Necessary and sufficient conditions for the tail 1/r⁶ with interior 1 to bind

In the continuum in three dimensions, H = −∇² − g v(r) (ħ = 1, mass ½), with v(r) = 1 for r < 1 and v(r) = 1/r⁶ beyond. For angular momenta ℓ = 0, 1, 2, 4, 5, 6 and 12, bound the coupling at which the first bound state appears.

Bounds and their coefficients are rounded outwards (lower bounds down, sufficient couplings up). The table of lower bounds and the errors come from the printed numbers.

With t = ln r and λ = ℓ + ½, a sector binds exactly when some w(t), which stands for √r times the radial function, has ∫(w′² + λ²w²) dt < g∫q w² dt, where q = r²v. Hölder's inequality and the sharp Sobolev inequality on the line then require g^p I(p) ≥ C(2λ)^(2p−1), with I(p) = ∫q^p dt and C = p^p Γ(p)²/((p − 1)^(p−1) Γ(2p)) (Glaser–Martin–Grosse–Thirring). p = 1 is Bargmann's condition.

I(1) = ∫₀¹ r dr + ∫₁^∞ dr/r⁵ = 1/2 + 1/4 = 3/4 = 0.75, so g ≥ 8λ/3
I(5/4) ≈ 0.600000, so g ≥ 3.8800λ^(6/5)
I(3/2) ≈ 0.500000, so g ≥ 4.0538λ^(4/3)
I(2) = ∫₀¹ r³ dr + ∫₁^∞ dr/r⁹ = 1/4 + 1/8 = 3/8 = 0.375, so g ≥ 3.7712λ^(3/2)
I(3) = ∫₀¹ r⁵ dr + ∫₁^∞ dr/r¹³ = 1/6 + 1/12 = 1/4 = 0.25, so g ≥ 3.0652λ^(5/3)
I(4) = ∫₀¹ r⁷ dr + ∫₁^∞ dr/r¹⁷ = 1/8 + 1/16 = 3/16 = 0.1875, so g ≥ 2.6075λ^(7/4)
I(6) = ∫₀¹ r¹¹ dr + ∫₁^∞ dr/r²⁵ = 1/12 + 1/24 = 1/8 = 0.125, so g ≥ 2.1099λ^(11/6)
p → ∞ is Hardy's bound. q peaks at r = 1, and q ≤ 1 gives g ≥ λ².

The resulting lower bounds on g are:
ℓ | p = 1 | 5/4 | 3/2 | 2 | 3 | 4 | 6 | ∞
0 | 1.33 | 1.688 | 1.608 | 1.33 | 0.965 | 0.775 | 0.592 | 0.250
1 | 4.00 | 6.31 | 6.96 | 6.92 | 6.02 | 5.30 | 4.43 | 2.25
2 | 6.66 | 11.6 | 13.7 | 14.90 | 14.1 | 12.9 | 11.3 | 6.25
4 | 12.0 | 23.5 | 30.1 | 35.9 | 37.59 | 36.2 | 33.2 | 20.2
5 | 14.6 | 30.0 | 39.3 | 48.6 | 52.52 | 51.5 | 48.0 | 30.2
6 | 17.3 | 36.6 | 49.1 | 62.4 | 69.3 | 68.9 | 65.2 | 42.2
12 | 33.3 | 80.3 | 117 | 166 | 206 | 216.6 | 216.4 | 156

As v never rises, the s wave also needs √g ∫√v dr ≥ π/2 (Calogero–Cohn), and ∫√v dr ≈ 1.50000 gives g ≥ 1.09. Martin's s-wave condition is g² ∫v dr ∫r²v dr ≥ 1. Here ∫v dr = 1 + 1/5 = 6/5 = 1.2 and ∫r²v dr = 1/3 + 1/3 = 2/3 ≈ 0.666667, so g ≥ 1.11.

Any trial w gives a sufficient coupling, the left side's integral over the right's. Calogero's has a kink at r = R, and the Sobolev optimizers are smooth.
ℓ = 0: √min(r/R, R/r) with R = 0.9 gives 1/0.54000, or 1.86. √sech(ln(r/0.83)) gives (3π/8)/0.675138, or 1.745.
ℓ = 1: min(r/R, R/r)^(3/2) with R = 0.94 gives 3/0.34839, or 8.62. √sech(3 ln(r/0.9)) gives (9π/8)/0.489930, or 7.214.
ℓ = 2: min(r/R, R/r)^(5/2) with R = 0.95 gives 5/0.25781, or 19.4. sech(5 ln(r/0.91)/2) gives (20/3)/0.439194, or 15.180.
ℓ = 4: min(r/R, R/r)^(9/2) with R = 0.97 gives 9/0.16983, or 53.0. sech²(9 ln(r/0.92)/4) gives (72/5)/0.374822, or 38.42.
ℓ = 5: min(r/R, R/r)^(11/2) with R = 0.97 gives 11/0.14513, or 75.8. sech²(11 ln(r/0.93)/4) gives (88/5)/0.329808, or 53.37.
ℓ = 6: min(r/R, R/r)^(13/2) with R = 0.98 gives 13/0.12666, or 102.7. sech²(13 ln(r/0.94)/4) gives (104/5)/0.294210, or 70.70.
ℓ = 12: min(r/R, R/r)^(25/2) with R = 0.97 gives 25/0.071556, or 350. sech³(25 ln(r/0.96)/6) gives (320/7)/0.206704, or 221.16.

A validated node count gives the true thresholds, and relative errors are measured from the middle of its interval. The table has them for the better upper bound and for the best finite p above. Its last columns share out the latter's loss, unless that is negligible, between the two inequalities, in the true state (uncertified).
ℓ | between | upper bound's error | p | its error | Hölder's share | Sobolev's
0 | 1.7046 and 1.7047 | 2.4% | 5/4 | 0.98% | 85% | 15%
1 | 7.1584 and 7.1585 | 0.78% | 3/2 | 2.8% | 79% | 21%
2 | 15.1327 and 15.1328 | 0.31% | 2 | 1.5% | 83% | 17%
4 | 38.212 and 38.213 | 0.54% | 3 | 1.6% | 78% | 22%
5 | 53.206 and 53.207 | 0.31% | 3 | 1.3% | 82% | 18%
6 | 70.455 and 70.456 | 0.35% | 3 | 1.6% | 81% | 19%
12 | 220.237 and 220.238 | 0.42% | 4 | 1.7% | 78% | 22%